Bounds on the magnetization of the Hubbard model on a chain with four-rings and four sites per cell at n = 1

Spin-½ electrons move on an infinite one-dimensional lattice with sites A, B, C and D in each cell. Each cell's bonds, with the far end's cell offset in brackets, are of two types:
  α: A–C
  β: B–C, C–D, C–B(1), C–D(1)
Coordination numbers are 1 for A, 2 for B and D, and 5 for C.

  H = −Σ_bonds t T_ij + Σ_sites (U/2) q_i²,

with T_ij = Σ_σ (c†_iσ c_jσ + h.c.) and q_i = n_i − 1. Here t = 1 and U = 4. There is n = 1 electron per site. Let m be twice the total Sᶻ per site, and e(m) the lowest energy per site at that m. How large can m be in a ground state, with and without a field term −b m?

Bounds are rounded outwards (lower ones down, upper ones up), and the lines' intercepts down; a tiny safety margin can shift even round values. Percentages come from the printed numbers, and the percentage of saturation is rounded up.

Lower bounds come from Anderson's argument. In a symmetry-averaged state equivalent terms have equal means, so one cell of H − 2bSᶻ has the same mean as any cluster operator h with the same total coefficient for each type of term. That mean is at least the lowest level of h over all particle numbers. The equivalent sites are B ~ D. The coefficients are optimized on the sites A0 C0 B1 C1, and then on C0 A1 B1 C1 D1 B2 C2 D2, there with T_ij and S_i·S_j allowed on further pairs (S_i the spin at i), in 6 s a point. Sites are named by position, so B1 is site B of cell 1. Upper bounds are from matrix-product states of bond dimension up to 56. The gap between the two is given relative to the energy 0.5644 that the lowest trial state gains over uncorrelated sites, filled at random so as to minimize just the on-site terms. These have energy 0.

At m = 1/4, with sites numbered from 1 as listed, the coefficients on four sites, at b = 0.42, round to
  h = −T_12 − 2.36 T_23 − 1.64 T_34 + 2 q_1² + 4 q_3² + 2.24 q_2² − 0.24 q_4² − 0.84 Sᶻ_1 − 1.68 Sᶻ_3 − 0.38 Sᶻ_2 − 0.46 Sᶻ_4.
With 0, 1, 2, … electrons the lowest levels are about 8.00, 1.36, −2.00, −4.268, −4.271, −4.268, −2.00, 1.36, 8.00. The proved minimum gives e ≥ [−4.2715 + 0.42]/4 ≥ −0.9629. A separate certificate, not shown, has less rounded coefficients, and its own minimum over all particle numbers gives −0.9628.

At m = 5/6, the coefficients on four sites, at b = 1.81, round to
  h = −T_12 − 2.58 T_23 − 1.42 T_34 + 2 q_1² + 4 q_3² + 2.21 q_2² − 0.21 q_4² − 3.62 Sᶻ_1 − 7.24 Sᶻ_3 − 2.47 Sᶻ_2 − 1.15 Sᶻ_4.
The levels are about 8.00, −1.08, −5.29, −7.240, −7.243, −7.240, −5.29, −1.08, 8.00. The proved minimum gives e ≥ [−7.2427 + 1.81 × 10/3]/4 ≥ −0.3024. A separate certificate with less rounded coefficients gives −0.3021.

The table's other lower bounds, including all those on 8 sites, come from separate certificates that are not shown. Unless stated otherwise, what follows uses the better lower bound in each row. Full polarization is m = 1. Each certificate holds at every m, as a line of slope b below e(m).
m | lower bound, 4 sites | lower bound, 8 sites | upper bound | gap | the better bound's line
0 | −1.0161 | −0.5900 | −0.5633 | 4.7% | −0.59
1/4 | −0.9628 | −0.5900 | −0.5636 | 4.7% | −0.59
1/2 | −0.8286 | −0.5864 | −0.5644 | 3.9% | −0.6969 + 0.221m
2/3 | −0.6041 | −0.4720 | −0.4365 | 6.3% | −1.204 + 1.098m
3/4 | −0.4531 | −0.3745 | −0.3474 | 4.8% | −1.2955 + 1.228m
5/6 | −0.3021 | −0.2599 | −0.2403 | 3.5% | −1.5591 + 1.559m
The fully polarized state is a single product state, with e(1) = 0 exactly.

Without a field, no line may lie above a trial energy at the ground state's m. Here the state with m = 1/2 reaches −0.5644, so m ≤ (−0.5644 + 1.2040)/1.098 ≤ 0.59. That is 59% of saturation at most. The lattice is bipartite and half filled, so Lieb's theorem gives finite periodic samples a ground state with m up to 1/2, from sublattices of 1 and 3 sites per cell. By convexity and spin reversal e(0) is the minimum, so full polarization costs at least 0.0000 + 0.5644 = 0.5644 and at most 0.0000 + 0.5900 = 0.59 per site. To beat the state with m = 5/6, saturation needs b ≥ (0.0000 + 0.2403)/(1/6) ≥ 1.441.

In a field, m minimizes e − bm. A line a + sm and a trial value Φ of e − bm then require a + (s − b)m ≤ Φ.
  At b = 0.3 the state with m = 1/2 reaches −0.7144, so m ≥ (−0.7144 + 0.5900)/(0 − 0.3) ≥ 0.41 and m ≤ (−0.7144 + 1.2040)/(1.098 − 0.3) ≤ 0.62.
  At b = 0.6 the state with m = 1/2 reaches −0.8644, so m ≥ (−0.8644 + 0.5900)/(0 − 0.6) ≥ 0.45 and m ≤ (−0.8644 + 1.2040)/(1.098 − 0.6) ≤ 0.69.
  At b = 0.9 the state with m = 2/3 reaches −1.0365, so m ≥ (−1.0365 + 0.6969)/(0.221 − 0.9) ≥ 0.50 and m ≤ (−1.0365 + 1.2955)/(1.228 − 0.9) ≤ 0.79.
  At b = 1.2 the state with m = 3/4 reaches −1.2474, so m ≥ (−1.2474 + 0.6969)/(0.221 − 1.2) ≥ 0.56 and m ≤ (−1.2474 + 1.5591)/(1.559 − 1.2) ≤ 0.87.

Convexity also brackets the field that holds a given m between chords (lower limits under 0.01 are left out):
  m = 1/4: b ≤ (−0.5644 + 0.5900)/0.25 ≤ 0.11
  m = 1/2: b ≤ (−0.4365 + 0.5864)/(1/6) ≤ 0.90
  m = 2/3: b ≥ (−0.4720 + 0.5644)/(1/6) ≥ 0.55 and b ≤ (−0.2403 + 0.4720)/(1/6) ≤ 1.40
  m = 3/4: b ≥ (−0.3745 + 0.5644)/0.25 ≥ 0.75 and b ≤ (0.0000 + 0.3745)/0.25 ≤ 1.50
  m = 5/6: b ≥ (−0.2599 + 0.4365)/(1/6) ≥ 1.05 and b ≤ (0.0000 + 0.2599)/(1/6) ≤ 1.56